A moment bootstrap for the ionic t–V model on the tetragonal lattice at n = 5/6

Spinless fermions move on an infinite three-dimensional lattice with sites A and B in each cell. Each cell's bonds, with the far end's cell offset in brackets, are of two types:
  α (in the layers): A–B, B–A(1,0,0), B–A(0,1,1), A–B(1,−1,−1), with t = 1, V = 6
  β (between layers): B–A(0,1,0), B–A(0,0,1), with t = 0.5, V = 3
Each site has six bonds.

  H = Σ_bonds [−t T_ij + V n_i n_j] + Σ_sites ε n_i,

with T_ij = c†_i c_j + h.c. and n_i = c†_i c_i. Here ε = 0.25 on A; ε = −0.25 on B. There are n = 5/6 fermions per site, or 5/3 per cell, and e is the ground-state energy per site. Which families of operators raise the lower bound on e most?

Bounds on e are rounded outwards (lower ones down, upper ones up). Gaps and percentages come from the rounded bounds.

For any operators O_a, the matrix ⟨O_a† O_b⟩ is positive semidefinite. The expectation values (moments) of a ground state averaged over the symmetries of H obey this. So the least energy of all symmetric moments that do, and that have the given density, is a lower bound, which a sum of squares certifies. Sites are named by position, so B100 is site B of cell (1,0,0). The equations of motion
  [c(A111), H] = −[c(B011) + c(B100) + c(B111) + c(B200)] − 0.5 [c(B101) + c(B110)] + 0.25 c(A111) + 6 [n(B011) + n(B100) + n(B111) + n(B200)] c(A111) + 3 [n(B101) + n(B110)] c(A111),
  [c(B100), H] = −[c(A011) + c(A100) + c(A111) + c(A200)] − 0.25 c(B100) − 0.5 [c(A101) + c(A110)] + 6 [n(A011) + n(A100) + n(A111) + n(A200)] c(B100) + 3 [n(A101) + n(A110)] c(B100)
suggest which O to try.

Positive density matrices on single bonds, kept throughout, give e ≥ 9.1656. At that optimum the amplitudes g = ⟨c†_i c_j⟩ around site A have Σg² = 6 × 0.1665² ≈ 0.166, above Pauli's limit ⟨n⟩(1 − ⟨n⟩) = 0.825 × 0.175 ≈ 0.144. Operators are taken from windows: those of radius 0 to 3, counted in bonds, around the site B000 hold 1, 7, 25 and 63 sites. Taking as O every c_i and c†_i in the largest window gives 9.4285. With windows of radius 0, 1, 2 and 3 this bound is 9.1656, 9.1918, 9.4099 and 9.4285.

Upper bounds come from trial states. Uncorrelated sites, filled at random so as to minimize just the on-site terms, have energy 239/24. A Hartree–Fock state with about equal densities on equivalent sites gives e ≤ 9.6892. Separate rods holding 13/18 of the bonds, in matrix-product states of bond dimension 20, give e ≤ 9.6960. A gap is the distance from a lower bound to 9.6892, relative to the energy 239/24 − 9.6892 ≈ 0.2691 gained over the uncorrelated sites.

Each round now tries every remaining family and keeps the best. One-site operators fill the window of radius 3, and the others that of radius 2, which has 36 bonds. Here a pair i, j is a bond; a triple i, j, k is any three connected sites; l is two bonds from i; ñ_i = n_i − ½. Adjoints are included. The 6-site ρ is the density matrix of the sites A011 B011 A012 B100 B101 A111. A ground state also has ⟨[H, O]⟩ = 0, which is tried for number-conserving O of low degree whose equation needs no new moments. Trials above a size limit were skipped. Each entry is the rise of the rounded lower bound, in percent of the distance 0.2607 from 9.4285 to the upper bound, and 0 stands for anything under 0.05.
family | new moments at first | round 1 | round 2 | round 3 | round 4
{n_i, c†_i c_j} | 236 | 0 | 2.5 | 2.6 | kept
c_i c_j | 50 | 0 | 0 | 0 | 0
ñ_i c_j | 332 | 11.4 | kept | kept | kept
ñ_i ñ_j | 49 | 0 | 0 | 0 | 1.5
c_i c_j c_k | 536 | 0 | 0 | 0 | 0
c†_i c_l | 410 | 0 | 0 | 0 | not tried
6-site ρ | 339 | 0 | 4.1 | kept | kept
⟨[H, O]⟩ = 0 | 0 | no equations | 0.2 | 0.3 | 0.2
Once ñ_i c_j is in, the gain from 6-site ρ grows from 0% to 4.1%. Once ñ_i c_j is in, the gain from {n_i, c†_i c_j} grows from 0% to 2.5%.

In the ladder each row adds to those above it. The last columns are some uncertified means at one optimum. Sums and limits use their unrounded values.
added | moments | largest matrix | seconds for this solve alone | lower bound | gap | n_i on A | T_ij on α | T_ij on β | n_i n_j on β | Σg² | Pauli's limit
bonds only | 6 | 2 | <0.1 | 9.1656 | 195% | 0.825 | 0.333 | 0.333 | 0.667 | 0.166 | 0.144
c_i | 66 | 63 | 0.1 | 9.4285 | 97% | 0.826 | 0.252 | 0.130 | 0.667 | 0.072 | 0.144
ñ_i c_j | 398 | 135 | 2 | 9.4581 | 86% | 0.823 | 0.241 | 0.124 | 0.668 | 0.066 | 0.146
6-site ρ | 689 | 135 | 2 | 9.4689 | 82% | 0.820 | 0.239 | 0.113 | 0.668 | 0.064 | 0.147
{n_i, c†_i c_j} | 882 | 136 | 3 | 9.4758 | 79% | 0.819 | 0.237 | 0.122 | 0.669 | 0.063 | 0.148
ñ_i ñ_j | 1043 | 172 | 4 | 9.4796 | 78% | 0.819 | 0.235 | 0.121 | 0.670 | 0.062 | 0.148
all the others at once | 2346 | 358 | 41 | 9.4925 | 73% | 0.818 | 0.230 | 0.119 | 0.670 | 0.060 | 0.149

From the bound 9.4796 after round 4, leaving out c_i costs 0.0547; ñ_i c_j costs 0.0412; 6-site ρ costs 0.0117; {n_i, c†_i c_j} costs 0.0107; ñ_i ñ_j costs 0.0038.

The gap 0.1967 of the best bound splits among the terms of H by the difference of their uncertified means:
term | coefficient per site | mean in the bound | in the best trial state | part of the gap
n_i on A | 0.125 | 0.8180 | 0.7650 | −0.0066
n_i on B | −0.125 | 0.8486 | 0.9016 | −0.0066
T_ij on α bonds | −2 | 0.2301 | 0.2245 | 0.0112
n_i n_j on α bonds | 12 | 0.6672 | 0.6772 | 0.1200
T_ij on β bonds | −0.5 | 0.1186 | 0.0729 | 0.0229
n_i n_j on β bonds | 3 | 0.6699 | 0.6885 | 0.0558

Result: 9.4925 ≤ e ≤ 9.6892, a gap of 73%.